Weighted clusters for the spin-1/2 Heisenberg model in a field on the PtS net, h = 3

Spins 1/2 sit on the infinite PtS net (square-planar and tetrahedral sites). Its 3D cell has four sites (A1, A2, B1, B2), and B1(0,1,0) is B1 shifted by (0,1,0) cells. Each cell's eight bonds are equivalent, with J = 1: A1–B1, A1–B1(0,1,0), A1–B2, A1–B2(0,1,0), A2–B1, A2–B1(1,0,0), A2–B2(0,0,−1), A2–B2(1,0,−1).
H = Σ J Sᵢ·Sⱼ − h Σ Sᶻᵢ counts each bond once, with h = 3 and ħ = 1. Bound the ground-state energy per site, e.

Bounds are rounded outwards (lower ones down, upper ones up), and a tiny safety margin can shift even round values. Unless stated otherwise, gaps and percentages come from the printed numbers.

Let c be the mean of ⟨S·S⟩ over the bonds and m(A), m(B) those of ⟨Sᶻ⟩ over each letter's sites. Then e = 2c − 1.5 m(A) − 1.5 m(B). Let each bond take the field 0.75 |J| from an A site and 0.75 |J| from a B site. One bond splits by its total Sᶻ, with levels −0.75, 0.25, −0.5, 1. Term by term, e ≥ −2 × 0.75 = −1.5000.

Any state bounds e from above. These repeat a unit along the given cell vectors, perhaps with commuting or disjoint gates on top, so that interval arithmetic can evaluate them on the infinite lattice.
optimized unit | repeated by | e ≤
four unentangled spins | (1,0,0) (0,1,0) (0,0,1) | −1.0625 + 10⁻⁶
four spins with 8 commuting gates exp(−iθSᶻSᶻ), one a bond, in local axes | (1,0,0) (0,1,0) (0,0,1) | −1.0899
one 16-site cluster | (1,0,1) (1,0,−1) (0,2,0) | −1.0831
one 16-site cluster joined by three 4-site and one 3-site gate | (2,0,0) (1,−2,0) (0,0,1) | −1.0963

For Anderson's cluster bound, spread one cell's total couplings, 8 for c, −6 for m(A) and −6 for m(B), over the matching terms in a cluster, to make an operator W. Averaged over its symmetry copies, ⟨W⟩ = 4e in the ground state, so e ≥ λ/4 for its lowest eigenvalue λ. The weights can be tuned, and other terms added with weights that cancel over equivalent places, since neither changes that average. These are six of 50 clusters tried with tuned weights, each the best trade-off of bound and simplicity in its size range, except IV, picked as a weaker contrast:
I, B1 with three of its four neighbours and one further site: B1, A1(0,−1,0), A2, A2(−1,0,0), B2(0,0,−1)
II, a bond with five of its six neighbours: A1, B1, B2, A1(0,−1,0), B2(0,1,0), A2, A2(−1,0,0)
III, a bond with its six neighbours and one further site: A1, B1, B2, A1(0,−1,0), B1(0,1,0), B2(0,1,0), A2, A2(−1,0,0), B2(0,−1,0)
IV, B1 with its four neighbours and four further sites: B1, A1, A2, A1(0,−1,0), A2(−1,0,0), B1(1,0,0), B1(−1,0,0), B1(0,1,0), B1(0,−1,0)
V, a square with its eight neighbours: A1, B1, A1(0,−1,0), B2, A2, A2(−1,0,0), A2(0,0,1), A2(−1,0,1), B1(0,1,0), B1(0,−1,0), B2(0,1,0), B2(0,−1,0)
VI, a square with its eight neighbours and two further sites: A1, B1, A1(0,−1,0), B2, A2, A2(−1,0,0), A2(0,0,1), A2(−1,0,1), B1(0,0,1), B2(0,0,−1), B1(0,1,0), B1(0,−1,0), B2(0,1,0), B2(0,−1,0)

The table has certified lower bounds on e, with the number of free weights in brackets. The gap is from a row's best bound to the best trial state's energy, relative to that energy's magnitude, 1.0963.
cluster | sites | bonds | equal weights | tuned weights | added pair terms | added three-site terms | gap | seconds
I | 5 | 5 | −1.2638 | −1.2021 (4) | −1.2021 (8) | −1.2021 (13) | 9.7% | 0.1
II | 7 | 7 | −1.3239 | −1.1540 (9) | −1.1504 (23) | −1.1497 (54) | 4.9% | 0.8
III | 9 | 9 | −1.3790 | −1.1434 (13) | −1.1324 (47) | −1.1310 (173) | 3.2% | 3
IV | 9 | 8 | −1.3429 | −1.1550 (2) | −1.1549 (4) | −1.1549 (5) | 5.3% | 0.8
V | 12 | 12 | −1.4154 | −1.1282 (4) | −1.1236 (12) | −1.1230 (28) | 2.4% | 7
VI | 14 | 16 | −1.2811 | −1.1263 (6) | −1.1199 (20) | not run | 2.2% | 8
On VI, tuned weights close 84% of the gap from −1.2811 and added pair terms 3.5%. The 7 sites of II beat the 9 of IV by 0.0052.

Number the sites of V from 1 to 12. Each row's terms share its weight evenly.
for | terms | equal weight | mean in a ground state of that W | tuned weight
c | 1–2, 1–4, 2–3, 3–4 | 8/3 | −0.433 | 4.26
c | 1–9, 1–11, 3–10, 3–12 | 8/3 | −0.095 | 1.87
c | 2–5, 2–6, 4–7, 4–8 | 8/3 | −0.095 | 1.87
m(A) | 1, 3 | −2 | 0.054 | −4.8
m(A) | 5, 6, 7, 8 | −4 | 0.473 | −1.2
m(B) | 2, 4 | −2 | 0.054 | −4.8
m(B) | 9, 10, 11, 12 | −4 | 0.473 | −1.2
Equal weights let c be −0.433 on 1–2 but −0.095 on the equivalent 2–5. Tuning gives these two terms the weights 1.1 and 0.47, and both means become −0.103 in a mixture of the tuned W's lowest states. For total Sᶻ = 2, 3, 4, 5, 6, W's lowest levels are −4.4548, −4.5119, −4.5131, −4.4215, −4.0000, and no other sector goes below the least of them. With these rounded weights, interval Cholesky factorization proves W ≥ −4.5132, so e ≥ −1.1283. The table's −1.1282 comes from a separate certificate, with the weights tuned to seven decimals.

That optimum still tells apart operators that the lattice makes equivalent. Added terms equalize the sets (a), (b) and (c) in turn, each the best of up to four tried, using four of the eight further free weights.
set | added terms | mean just before its turn | weight
(a) | SˣSˣ + SʸSʸ on 1–3 | 0.151 | −0.7
(a) | SˣSˣ + SʸSʸ on 5–6, 7–8 | 0.181 | 0.7
(b) | SˣSˣ + SʸSʸ on 2–4 | 0.147 | −0.7
(b) | SˣSˣ + SʸSʸ on 9–11, 10–12 | 0.177 | 0.7
(c) | SˣSˣ + SʸSʸ on 1–2, 1–4, 2–3, 3–4 | −0.1682 | −4
(c) | SˣSˣ + SʸSʸ on 1–9, 1–11, 3–10, 3–12 | −0.1675 | 2
(c) | SˣSˣ + SʸSʸ on 2–5, 2–6, 4–7, 4–8 | −0.1675 | 2
The seven earlier weights are now 5.8, 1.1, 1.1, −5.1, −0.9, −5.1, −0.9. With this rounding, W ≥ −4.4961, so e ≥ −1.1241, a gain of 0.0042. With unrounded weights, the three steps bring 44%, 48% and 8% of the gain. The table's −1.1236 comes from a separate certificate, with all twelve free weights tuned to seven decimals.

The best lower bound is the table's entry for VI with added pair terms, whose certificate isn't printed. So −1.1199 ≤ e ≤ −1.0963, which is 0.0338 to 0.0574 below the unentangled state's −1.0625. Diagonalizing 16 sites with periods (2,0,0) (0,2,0) (0,0,1) gives an uncertified −1.1198.
uncertified mean | optimum of cluster VI | best trial state | difference × coefficient in e
c | −0.1006 | −0.0658 | 0.0696
m(A) | 0.3044 | 0.3217 | −0.0260
m(B) | 0.3080 | 0.3215 | −0.0203
The last column adds up to 0.0233, which differs from cluster VI's gap of 0.0236 owing to rounding.

Retuning cluster V, without added terms, at other values of h gives these bounds, beside its uncertified means:
h | e ≥ | c | m(A) | m(B)
0 | −0.7237 | −0.36 | 0.00 | 0.00
1 | −0.7587 | −0.34 | 0.08 | 0.08
2 | −0.8881 | −0.27 | 0.18 | 0.18
4 | −1.5001 | 0.17 | 0.46 | 0.46
5 | −2.0001 | 0.25 | 0.50 | 0.50
7 | −3.0001 | 0.25 | 0.50 | 0.50
Used as a trial state at another h, the original ground state has energy e + (−0.5 m(A) − 0.5 m(B))(h − 3), which can't be below that row's bound. Since e ≤ −1.0963, h = 4 gives 0.5 m(A) + 0.5 m(B) ≤ (−1.5001 + 1.0963)/(−1) ≤ 0.404 and h = 2 gives 0.5 m(A) + 0.5 m(B) ≥ (−0.8881 + 1.0963)/1 ≥ 0.208.